Onsager's bound for 57 line charges in an anisotropic harmonic trap

57 classical line charges (or point vortices) move in a plane, each of charge q = 1. A pair at distance r has the energy −qq′ ln r, and the trap gives each particle (2x² + 3y²)/2. Enclose the lowest energy E₀.

Bounds are rounded outwards (lower ones down, upper ones up). Gaps come from the printed bounds.

Onsager's idea is to smear each charge over a disc of radius a. By Newton's theorem that can only lower the repulsions, and it adds the self-energy q²(1/8 − ½ ln a). The result is a charged fluid, whose energy is convex in its density, so it can't lie below the fluid's equilibrium.

The fluid. A uniform ellipse with charge Q = 57 and semi-axes X, Y has the inner field 2Q(x/X, y/Y)/(X + Y). To cancel the trap it needs X(X + Y) = 57 and Y(X + Y) = 38. So (X + Y)² = 95, X = 5.8481 and Y = 3.8987. Its energy is Q²[3/8 − ½ ln((X + Y)/2)] = 3249[3/8 − ¼ ln(95/4)] = −1354.4939.

Smearing also raises a particle's trap energy by (5/8)qa². The two costs are least at a² = (2/5)q, when the disc has the fluid's density, and then total q²(3/8 − ½ ln a). So a = 0.6325, and with the unrounded a each particle costs 0.604073. Subtracting 34.4322 gives E₀ ≥ −1388.927.

The best of 300 numerical descents gives −1388.927 ≤ E₀ ≤ −1388.678. Smearing adds 5.700 to each of its second moments Σqx², which the table compares with the fluid's.
axis | fluid's edge | farthest particle | fluid's moment | crystal's | smeared crystal's
x | 5.85 | 5.31 | 487.4 | 481.8 | 487.5
y | 3.90 | 3.35 | 216.6 | 210.8 | 216.5

Overlapping discs account for 13.9% of the gap (uncertified, from unrounded values): 108 pairs within 1.26, the closest at 1.10. The rest is the smeared crystal's energy above the fluid's. Relative to Σq² = 57, the gap is 0.44%. Other shapes, each at its best size, do no better:
smearing | lower bound | gap
hollow rings | −1391.68 | 5.3%
Gaussian clouds | −1390.03 | 2.4%